Casimir inequalities for a spin-(½, 1, ½) Heisenberg strip with three sites, two triangles and one pendant spin per cell

Each cell n ∈ ℤ has spins aₙ, bₙ and cₙ of lengths ½, 1 and ½ (ħ = 1), and

H = Σₙ [4 (aₙ·bₙ + aₙ·aₙ₊₁ + bₙ·cₙ) + 3 (aₙ·bₙ₊₁ + bₙ·aₙ₊₁)].

Bound the ground-state energy per cell, e, in exact rationals by adding angular momenta.

Bounds and percentage ranges are rounded outwards (lower ends down, upper ends up), but a fraction's decimal after ≈ is rounded to the nearest. The gap and percentages come from the printed bounds.

Averaged over n, let x = ⟨aₙ·bₙ⟩, y = ⟨aₙ·aₙ₊₁⟩, z = ⟨aₙ·bₙ₊₁ + bₙ·aₙ₊₁⟩/2 and u = ⟨bₙ·cₙ⟩, so that e = 4x + 4y + 6z + 4u. A block here is two groups of spins, with one coupling inside each and one between them. The pairs in a group of total length A add up to [A(A + 1) − Σs(s + 1)]/2, and groups of lengths A ≥ B have a scalar product in [−B(A + 1), AB]. A block's lowest level, averaged over its images under the lattice's symmetries, is a linear inequality on the means, and a linear program combines these.

Single bonds give x ≥ −1, y ≥ −3/4, z ≥ −1 and u ≥ −1, so e ≥ −4 − 3 − 6 − 4 = −17.

Blocks of three spins:
- With a₁ + a₂ of length 0 or 1, b₁·(a₁ + a₂) + 2 a₁·a₂ is at least 0 − 3/2 = −3/2 or −2 + 1/2 = −3/2, so x + 2y + z ≥ −3/2 (the last optimum had −7/2).
- a₂·(b₁ + b₂) ≥ −½×(2 + 1), so x + z ≥ −3/2 (was −2).
- a₂·(b₁ + b₃) ≥ −½×(2 + 1), so z ≥ −3/4 (was −1).
Then e = 2(x + 2y + z) + 2(x + z) + 2z + 4u ≥ −3 − 3 − 3/2 − 4 = −23/2 = −11.5. An optimal point is x = −3/4, y = 0, z = −3/4, u = −1.

Blocks of four spins:
- With a₁ + a₂ of length 0 or 1, (a₁ + a₂)·(b₁ + b₂) + 3 a₁·a₂ is at least 0 − 9/4 = −9/4 or −3 + 3/4 = −9/4, so 2x + 3y + 2z ≥ −9/4 (was −3).
- a₂·(b₁ + b₂ + b₃) ≥ −½×(3 + 1), so x + 2z ≥ −2 (was −9/4).
Then e = (4/3)(2x + 3y + 2z) + (4/3)(x + 2z) + (2/3)z + 4u ≥ −3 − 8/3 − 1/2 − 4 = −61/6 ≈ −10.1667. An optimal point is x = −1/2, y = 1/12, z = −3/4, u = −1. Such blocks of five or six gain nothing in x, y, z and u alone.

Bring in the uncoupled p = ⟨aₙ·cₙ₊₁ + cₙ·aₙ₊₁⟩/2 and q = ⟨aₙ·cₙ⟩, which must cancel in the end:
- With a₂ + b₂ of length ½ or 3/2, 3 (a₂ + b₂)·(a₁ + c₂ + a₃) + 5 a₂·b₂ is at least −15/4 − 5 = −35/4 or −45/4 + 5/2 = −35/4, so 5x + 6y + 6z + 3u + 3q ≥ −35/4.
- With b₂ + c₂ of length ½ or 3/2, 3 (b₂ + c₂)·(a₁ + a₂ + a₃) + 5 b₂·c₂ is at least −15/4 − 5 = −35/4 or −45/4 + 5/2 = −35/4, so 3x + 6z + 5u + 6p + 3q ≥ −35/4.
- With a₁ + a₂ of length 0 or 1, −2 c₁·(a₁ + a₂) + a₁·a₂ is at least 0 − 3/4 = −3/4 or −1 + 1/4 = −3/4, so y − 2p − 2q ≥ −3/4.
Then e = (1/3)(2x + 3y + 2z) + (1/3)(5x + 6y + 6z + 3u + 3q) + (2/3)(x + 2z) + (1/3)(3x + 6z + 5u + 6p + 3q) + (y − 2p − 2q) + (4/3)u ≥ −3/4 − 35/12 − 4/3 − 35/12 − 3/4 − 4/3 = −10. An optimal point is x = −1, y = 1/4, z = −1/2, u = −1, p = 1/4, q = 1/4.

All two-group blocks of up to six among nine consecutive spins (ordered a₁, b₁, c₁, a₂, …), with 18 unknowns, stay at −10. The uncoupled p and q were picked with hindsight, by trying subsets of the means in this program's certificate.

From above, take products of blocks in which two groups at full length are coupled to their least total spin. The projection theorem gives the moments, and a bond between blocks has their product. Periods of 1, 2 and 3 cells were searched.
- Single spins, repeated every cell: point a₁, c₁ up and b₁ down. Then x = −1/2, y = 1/4, z = −1/2 and u = −1/2, so e ≤ −6.
- Pairs, repeated every cell: couple b₁ with c₁ to total spin ½, pointing down, so that ⟨b₁·c₁⟩ = −1, ⟨bᶻ₁⟩ = −2/3 and ⟨cᶻ₁⟩ = 1/6; point a₁ up. Then x = −1/3, y = 1/4, z = −1/3 and u = −1, so e ≤ −19/3 ≈ −6.3333.
- Up to five spins, repeated every cell: couple a₁ + c₁ (spin 1) with b₁ to a singlet, so that, for example, ⟨a₁·b₁⟩ = −1. Then x = −1, y = 0, z = 0 and u = −1, so e ≤ −8.

Numerically, weighted clusters of 11 spins certify e ≥ −9.104 (0.4 s for the best cluster tried), and a matrix-product state of bond dimension 32 certifies e ≤ −8.939 (0.8 s). The gap between the rational bounds −10 and −8 is 2.00, about 22% of |e| ≈ 8.939. By the numerical bounds, the rational lower bound's own error is 44 to 54% of that gap.

The matrix-product state has x = −0.785, y = 0.192, z = −0.468, u = −0.940, p = 0.172 and q = 0.234 (uncertified). Its excess over −10 is the sum of each inequality's slack times its multiplier:

inequality | slack | multiplier | product
2x + 3y + 2z ≥ −9/4 | 0.320 | 1/3 | 0.107
5x + 6y + 6z + 3u + 3q ≥ −35/4 | 1.051 | 1/3 | 0.350
x + 2z ≥ −2 | 0.279 | 2/3 | 0.186
3x + 6z + 5u + 6p + 3q ≥ −35/4 | 0.621 | 1/3 | 0.207
y − 2p − 2q ≥ −3/4 | 0.130 | 1 | 0.130
u ≥ −1 | 0.060 | 4/3 | 0.080

These products, from the rounded means, add up to 1.060.

With coupling J on the x, y and u bonds, e = Jx + Jy + 6z + Ju. Keep to coupled pairs. Other blocks then matter too:
- With b₁ + a₂ of length ½ or 3/2, 3 a₁·(b₁ + a₂) + b₁·a₂ is at least −9/4 − 1 = −13/4 or −15/4 + 1/2 = −13/4, so 3x + 3y + z ≥ −13/4.

J | optimal x, y, z, u | e ≥
0 to 9/2 | −1/2, 1/12, −3/4, −1 | −9/2 − (17/12)J
9/2 to 9 | −1, 1/4, −1/2, −1 | −3 − (7/4)J
9 to 12 | −1, −1/12, 0, −1 | −(25/12)J